Is there a gap in a four-state chain with the moves 02 ↔ 11 and 21 ↔ 30?

Each site of an infinite chain has the states |0⟩, |1⟩, |2⟩, |3⟩, and H = Σhᵢ, where hᵢ acts on 2 consecutive sites as P₁ + 3P₂ + (1/2)P₃, with orthogonal projectors on
P₁: |02⟩ − 2|11⟩
P₂: 2|21⟩ − |30⟩
P₃: the span of |20⟩, |33⟩
Bound Δ, the infimum of the positive spectrum over all finite defects and domain walls between zero-energy states.

All bounds are rounded outwards (lower ones down, upper ones up).

The moves conserve the count N(1) + 2N(2) + 3N(3). Up to period 3, the repeating patterns on which no term acts are 0, 2, 01, 13, 23, 001, 031, 123 and 223.

Upper bounds. H maps a finite defect in such patterns only to other shapes and positions of it, and any positive level among these is at least Δ. A search of thousands of defects for low levels gave these examples:
- …222 0 222…, …222 11 222… and …222 301 222… form a closed class, which stays in place. On it 10H = [[7,−4,0], [−4,32,−12], [0,−12,6]]. Here the lowest level is at most 0.09346, a root of 50x³ − 225x² + 149x − 12.
- …000 3 000…, …000 21 000…, …000 111 000… and …000 102 000… form a closed class, which stays in place. On it 10H = [[6,−12,0,0], [−12,26,−4,0], [0,−4,16,−4], [0,0,−4,7]]. Here the lowest level is at most 0.01596, a root of 250x⁴ − 1375x³ + 2070x² − 785x + 12.
- …000 213 000… belongs to a closed class of 10 shapes, which stays in place. Here the lowest level is at most 0.01005.

On 3 sites, h₁+h₂ splits the strings on which it acts into connected classes:
002 011 (and 2 more with this spectrum): [[1,−2], [−2,4]]/5, eigenvalues 0, 1
020 110: [[7,−4], [−4,8]]/10, characteristic polynomial 10x² − 15x + 4, eigenvalues (15 − √65)/20, (15 + √65)/20
021 030 102 111: [[13,−6,0,−2], [−6,3,0,0], [0,0,1,−2], [−2,0,−2,8]]/5, characteristic polynomial x(25x³ − 125x² + 147x − 15), eigenvalues 0, 0.113, 1.64, 3.24
033 (and 10 more with this spectrum): 1/2
121 130 (and 3 more with this spectrum): [[12,−6], [−6,3]]/5, eigenvalues 0, 3
202 211 301: [[7,−4,0], [−4,32,−12], [0,−12,6]]/10, characteristic polynomial 50x³ − 225x² + 149x − 12, eigenvalues 0.0935, 0.691, 3.72
212 302 311: [[12,−6,0], [−6,4,−2], [0,−2,4]]/5, characteristic polynomial x(25x² − 100x + 72), eigenvalues 0, (10 − 2√7)/5, (10 + 2√7)/5
321 330: [[24,−12], [−12,11]]/10, characteristic polynomial 10x² − 35x + 12, eigenvalues (35 − √745)/20, (35 + √745)/20
333: 1

Lower bounds. Let εₘ be the least nonzero level of m consecutive terms with open ends. Terms more than 1 apart commute, so their products are ≥ 0, and ‖h‖ ≤ 3. Squaring the block and adding its translates, as Knabe did, then gives Δ ≥ (mεₘ − 3)/(m − 1), which no length below makes positive. A semidefinite program also looks for a γ for which H² − γH splits into positive m-term pieces and positive distant products, so Δ ≥ γ.
m | largest matrix | εₘ ≥ | in the class of | unknowns in the program | γ | seconds
2 | 4 | 0.0934 | 202 | 4 | fails (≈ −0.90) | 0.03
3 | 7 | 0.0159 | 0210 | 40 | fails (≈ −0.18) | 0.07
4 | 13 | 0.0126 | 20202 | 277 | fails (≈ −0.021) | 0.3
5 | 24 | 0.0100 | 021210 | 1638 | none | 3

So Δ ≤ 0.01005, and none of these lower bounds is positive.